Quantum bond vibrations in a C₂₅H₁₅⁻ skeleton with six six-membered rings

In a Su–Schrieffer–Heeger model without Coulomb terms, 26 π electrons in all, each of spin ½, move on 25 carbon atoms, bonded along 1–2–3–4–5–6–7–8–9–10–1, 3–8, 4–17–16–15–14–5, 6–11–12–13–14, 12–21–22–23–24–25–20–21, 13–18–19–20. The one-electron matrix h has −t on each of the 30 bonds, and each t is the coordinate of its own untruncated oscillator, with the potential (t − 1)²/κ and the quantum ω. In units of an unstrained bond's hopping, κ = 0.5 and ω = 0.1. Enclose the ground energy E, counted from the free oscillators' zero-point energy.

Bounds are rounded outwards (lower ones down, upper ones up), and both terms of a bond's energy are rounded so as to lower it. The tables' gaps come from the printed numbers.

At t = 1, det(x + h) = x(x²⁴ − 30x²² + 390x²⁰ − 2901x¹⁸ + 13735x¹⁶ − 43555x¹⁴ + 94741x¹² − 142241x¹⁰ + 146074x⁸ − 99917x⁶ + 43161x⁴ − 10570x² + 1111). The occupied Hückel levels are −2.588, −2.336, −2.044, −1.763, −1.652, −1.386, −1.310, −1.169, −1.080, −0.808, −0.752, −0.665, 0, which give −35.106. A Lewis structure that doubles 2–3, 4–17, 5–14, 6–11, 7–8, 9–10, 12–13, 15–16, 18–19, 20–25, 21–22, 23–24, at t = 1.5, gives E ≤ −12·2.5 = −30.

At any geometry the electrons' energy is at least −tr|X| + μ, with X = h − μ, and tr|X| ≤ tr(A + XA⁻¹X)/2 for every matrix A > 0. That is quadratic in the t's, so H lies above a set of softened harmonic oscillators. For μ = 0 and a diagonal A, each atom adds −A/2. A bond gains −ct², with c the mean of 1/A on its two atoms, and its ground energy is −c/(1 − κc) + (ω/2)(√(1 − κc) − 1).
A = 2.1, as in McClelland's bound, gives E ≥ −25·1.05 − 30(0.625 + 0.0064) = −45.192. Better, take A = 1.9 on the 15 atoms with two bonds and 2.3 on the ten atoms with three bonds:
nine bonds of type 2–2: c = 10/19, 1 − κc = 14/19, energy −0.7143 − 0.0071
twelve bonds of type 2–3: c = 210/437, 1 − κc = 332/437, energy −0.6326 − 0.0065
nine bonds of type 3–3: c = 10/23, 1 − κc = 18/23, energy −0.5556 − 0.0058
So E ≥ −(15·1.9 + 10·2.3)/2 − 9·0.7214 − 12·0.6391 − 9·0.5614 = −44.9644.

From above, relaxing the bonds to t = 1 + κp, with p the bond order, moves the levels to −3.30, −3.00, −2.65, −2.30, −2.15, −1.81, −1.69, −1.52, −1.38, −1.08, −1.00, −0.90, 0, at an elastic cost of 5.237. From the unrounded levels, that determinant gives E ≤ −40.335, and mixing in states with one phonon and one electron–hole pair gives E ≤ −40.412 (70 ms). The unrounded levels' HOMO–LUMO gap goes from 0.665 to 0.899. The tables give upper minus lower bound relative to the upper bound's gain over Hückel, here 5.306. The choice A = |X|, with μ at the Fermi level, makes the inequality exact at one geometry. At the relaxed one its diagonal is 1.75, 1.73, 2.00, 2.02, 1.99, 2.07, 1.60, 2.07, 1.70, 1.77, 1.62, 2.03, 1.99, 2.03, 1.70, 1.78, 1.70, 1.73, 1.70, 2.06, 2.01, 1.73, 1.76, 1.77, 1.71. The first two rows are worked above, and each later bound is a separate certificate with a full matrix A.
A | E ≥ | gap
a number | −45.192 | 90%
by number of bonds | −44.9644 | 86%
|X| with every t ≈ 1.29 | −40.709 | 5.6%
|X| at the relaxed geometry | −40.659 | 4.7%
optimized (0.1 s) | −40.646 | 4.4%

At the relaxed geometry the comparison potential touches the true one and is convex, so for classical nuclei that geometry is the global minimum (to 10⁻⁶ in energy). The optimized A leaves frequencies of 0.67 to 0.88 times ω. Against the determinant it loses 0.311, 1.9% of that in the potential's minimum and 98.1% in zero-point energy, while the phonon admixture gains 0.077. Uncertified:
bonds | Hückel p | relaxed t | mean t in the lower bound
1–2 | 0.69 | 1.35 | 1.35
1–10, 23–24 | 0.62 | 1.30 | 1.30
2–3, 4–17 | 0.60 | 1.30 | 1.30
3–4, 12–21 | 0.45 | 1.22 | 1.22
3–8 | 0.52 | 1.26 | 1.26
4–5 | 0.55 | 1.28 | 1.28
5–6 | 0.48 | 1.23 | 1.23
5–14 | 0.55 | 1.28 | 1.27
6–7 | 0.59 | 1.30 | 1.30
6–11, 7–8 | 0.56 | 1.28 | 1.28
8–9 | 0.55 | 1.27 | 1.27
9–10, 24–25 | 0.71 | 1.36 | 1.36
11–12 | 0.61 | 1.31 | 1.31
12–13 | 0.53 | 1.27 | 1.27
13–14 | 0.46 | 1.23 | 1.22
13–18 | 0.56 | 1.27 | 1.27
14–15 | 0.59 | 1.30 | 1.29
15–16 | 0.67 | 1.34 | 1.33
16–17 | 0.67 | 1.33 | 1.33
18–19 | 0.73 | 1.38 | 1.37
19–20 | 0.52 | 1.25 | 1.25
20–21 | 0.54 | 1.28 | 1.27
20–25 | 0.57 | 1.28 | 1.28
21–22 | 0.60 | 1.30 | 1.29
22–23 | 0.70 | 1.35 | 1.35

one change | range of relaxed t | E ≥, relaxed A | E ≥, optimized A | E ≤ | gap
ω = 0.03 | as above | −40.433 | −40.431 | −40.360 | 1.4%
ω = 0.3 | as above | −41.304 | −41.235 | −40.542 | 13%
ω = 0.5 | as above | −41.950 | −41.794 | −40.650 | 21%
ω = 1 | as above | −43.563 | −43.105 | −40.861 | 39%
κ = 0.1 | 1.04 to 1.07 | −36.223 | −36.222 | −36.169 | 5.0%
κ = 0.2 | 1.09 to 1.15 | −37.336 | −37.332 | −37.232 | 4.7%
κ = 0.3 | 1.13 to 1.22 | −38.446 | −38.440 | −38.293 | 4.6%
κ = 1.2 | 1.49 to 1.93 | −48.378 | −48.322 | −47.821 | 3.9%
κ = 1.5 | 1.59 to 2.18 | unstable | −51.609 | −50.997 | 3.9%